Bounds on the magnetization curve of the spin-1/2 Heisenberg antiferromagnet on a modulated square-octagon lattice, J = (1, 1/2, 1/4, 1)

Spins 1/2 sit on an infinite square-octagon lattice with a periodic pattern of couplings. Its 2D cell has four sites (A1, A2, B1, B2), and A2(0,−1) is A2 shifted by (0,−1) cells. Each cell's six bonds form four symmetry classes:
class 1, J₁ = 1: A1–B1, A2–B2 (making dimers)
class 2, J₂ = 1/2: A1–A2(0,−1) (making dimers)
class 3, J₃ = 1/4: A1–B2, A2–B1 (making dimers)
class 4, J₄ = 1: B1–B2(1,0) (making dimers)
H = Σ J Sᵢ·Sⱼ − h Σ Sᶻᵢ counts each bond once, with ħ = 1. Bound the ground-state energy per site e at every h ≥ 0, and the field h* at which all spins become polarized.

Decimal bounds and ranges are rounded outwards (lower ends down, upper ends up). Gaps come from the rounded bounds.

Let c₁, c₂, c₃, c₄ be the mean of ⟨S·S⟩ over each class, and m that of ⟨Sᶻ⟩, which by site letter is m = (1/2)m(A) + (1/2)m(B). Then e = (1/2)c₁ + (1/8)c₂ + (1/8)c₃ + (1/4)c₄ − hm. A piece with total spin T has Tᶻ ≤ T, so any rising line under its levels, plotted against T, is an operator inequality in Tᶻ. Averaged over the piece's symmetry copies, it holds for these means in any state. S₁, S₂, … are a piece's spins as listed, and a sum of spins shares its letter with its quantum number.

The bond A1–B1 has levels −3/4, 1/4 at T = 0, 1, so c₁ ≥ max[−3/4, m(A) + m(B) − 3/4].
The bond A1–A2(0,−1) likewise gives c₂ ≥ max[−3/4, 2m(A) − 3/4].
The bond A1–B2 likewise gives c₃ ≥ max[−3/4, m(A) + m(B) − 3/4].
The bond B1–B2(1,0) likewise gives c₄ ≥ max[−3/4, 2m(B) − 3/4].
(a) On the three-arm star {B1, A1, A2, B2(1,0)}, K = S₂+S₃+S₄ and T = S₁+K give S₁·K = (1/2)T(T+1) − (1/2)K(K+1) − 3/8. Its lowest level for each T is −3/4, −5/4, 3/4 at T = 0, 1, 2, and Tᶻ averages to 2m(A) + 2m(B). So
  c₁ + c₃ + c₄ ≥ max[−5/4, 4m(A) + 4m(B) − 13/4].
(b) On the two-arm star {A1, B1, A2(0,−1)}, K = S₂+S₃ and T = S₁+K give S₁·K = (1/2)T(T+1) − (1/2)K(K+1) − 3/8. Its lowest level for each T is −1, 1/2 at T = 1/2, 3/2, and Tᶻ averages to 2m(A) + m(B). So
  c₁ + c₂ ≥ max[−1, 3m(A) + (3/2)m(B) − 7/4].
(c) The two-arm star {B1, A1, B2(1,0)} has the levels of (b), and Tᶻ averages to m(A) + 2m(B). So
  c₁ + c₄ ≥ max[−1, (3/2)m(A) + 3m(B) − 7/4].

Minimizing e under these, with c₁ ≤ 1/4, c₂ ≤ 1/4, c₃ ≤ 1/4, c₄ ≤ 1/4, |m(A)| ≤ 1/2 and |m(B)| ≤ 1/2, gives a broken line:
h | optimal c₁, c₂, c₃, c₄ | optimal m(A), m(B) | e ≥
0 to 1/4 | −3/4, −1/4, −1/4, −1/4 | −1/4, 1/4 | −1/2
1/4 to 5/4 | −1/2, −1/2, −1/4, −1/2 | 1/8, 1/8 | −15/32 − (1/8)h
5/4 to 9/4 | −1/4, 1/4, −1/4, −3/4 | 1/2, 0 | −5/16 − (1/4)h
above 9/4 | 1/4, 1/4, 1/4, 1/4 | 1/2, 1/2 | 1/4 − (1/2)h
As e is concave in h, and its slope is at least −1/2, only the corners need proof, each by a positive combination of the inequalities:
  h = 0: e = (1/8)c₁ + (1/8)(c₁ + c₃ + c₄) + (1/8)(c₁ + c₂) + (1/8)(c₁ + c₄) ≥ −3/32 − 5/32 − 1/8 − 1/8 = −1/2
  h = 1/4: e = (1/8)(c₁ − m(A) − m(B)) + (1/8)(c₁ + c₃ + c₄) + (1/8)(c₁ + c₂) + (1/8)(c₁ + c₄) ≥ −3/32 − 5/32 − 1/8 − 1/8 = −1/2
  h = 5/4: e = (3/8)(c₁ − m(A) − m(B)) + (1/8)(c₂ − 2m(A)) + (1/8)(c₄ − 2m(B)) + (1/8)(c₁ + c₃ + c₄) ≥ −9/32 − 3/32 − 3/32 − 5/32 = −5/8
  h = 9/4: e = (1/4)(−m(A)) + (1/2)(c₁ − m(A) − m(B)) + (1/8)(c₂ − 2m(A)) + (1/8)(c₃ − m(A) − m(B)) + (1/4)(c₄ − 2m(B)) ≥ −1/8 − 3/8 − 3/32 − 3/32 − 3/16 = −7/8

Trial states give upper bounds. In the cone state the spins have azimuth 0° at A1, 0° at A2, 180° at B1, 180° at B2, advancing by 180° and 180° per cell along the axes, and one polar angle θ. So e ≤ −(1/4) sin²θ + (1/4) cos²θ − (1/2)h cos θ, which is least at cos θ = (1/2)h, up to 1.
State 1 has each class-1 bond at its lowest level with T = Tᶻ = 0: c₁ = −3/4, c₂ = 0, c₃ = 0, c₄ = 0 and m = 0, so e ≤ −3/8.
State 2 has each class-4 bond at its lowest level with T = Tᶻ = 0, and the other spins up: c₁ = 0, c₂ = 1/4, c₃ = 0, c₄ = −3/4 and m = 1/4, so e ≤ −5/32 − (1/4)h.
State 3 has all spins up: c₁ = 1/4, c₂ = 1/4, c₃ = 1/4, c₄ = 1/4 and m = 1/2, so e ≤ 1/4 − (1/2)h.

The pieces are added one at a time below. Gaps are relative to 0.375, the size of the trial energy at h = 0. The last column is what the inequalities allow once e is at most the trial energy, before that is rounded.
h | e ≥ from bonds | with (a) | with (b) | with (c) | e ≤ | gap | m over its saturated value
0 | −0.750 | −0.625 | −0.563 | −0.500 | −0.375 (state 1) | 33% | ≤ 0.40
0.5 | −0.750 | −0.625 | −0.563 | −0.532 | −0.375 (state 1) | 42% | ≤ 0.58
1 | −0.750 | −0.625 | −0.605 | −0.594 | −0.406 (state 2) | 50% | ≤ 0.75
1.5 | −0.750 | −0.688 | −0.688 | −0.688 | −0.531 (state 2) | 42% | 0.05 to 0.92
2 | −0.813 | −0.813 | −0.813 | −0.813 | −0.750 (state 3) | 17% | 0.33 to 1.00

Above h = 9/4 the lower bound equals the polarized state's energy, so h* ≤ 9/4. The cone is lower than that state up to h = 2. Small tilts εu, with u = −2, −2, 3, 3 on A1, A2, B1, B2 and reversed with each step along the first or second axis, do better. As Σ(uᵢ − uⱼ)² is 50, 16, 50 and 36 by class, they change a cell's energy by ε²/2 times hΣSᵢuᵢ² − ΣJSᵢSⱼ(uᵢ − uⱼ)² = 13h − 213/8, which is negative for h < 213/104. So 2.048 ≤ h* ≤ 2.250.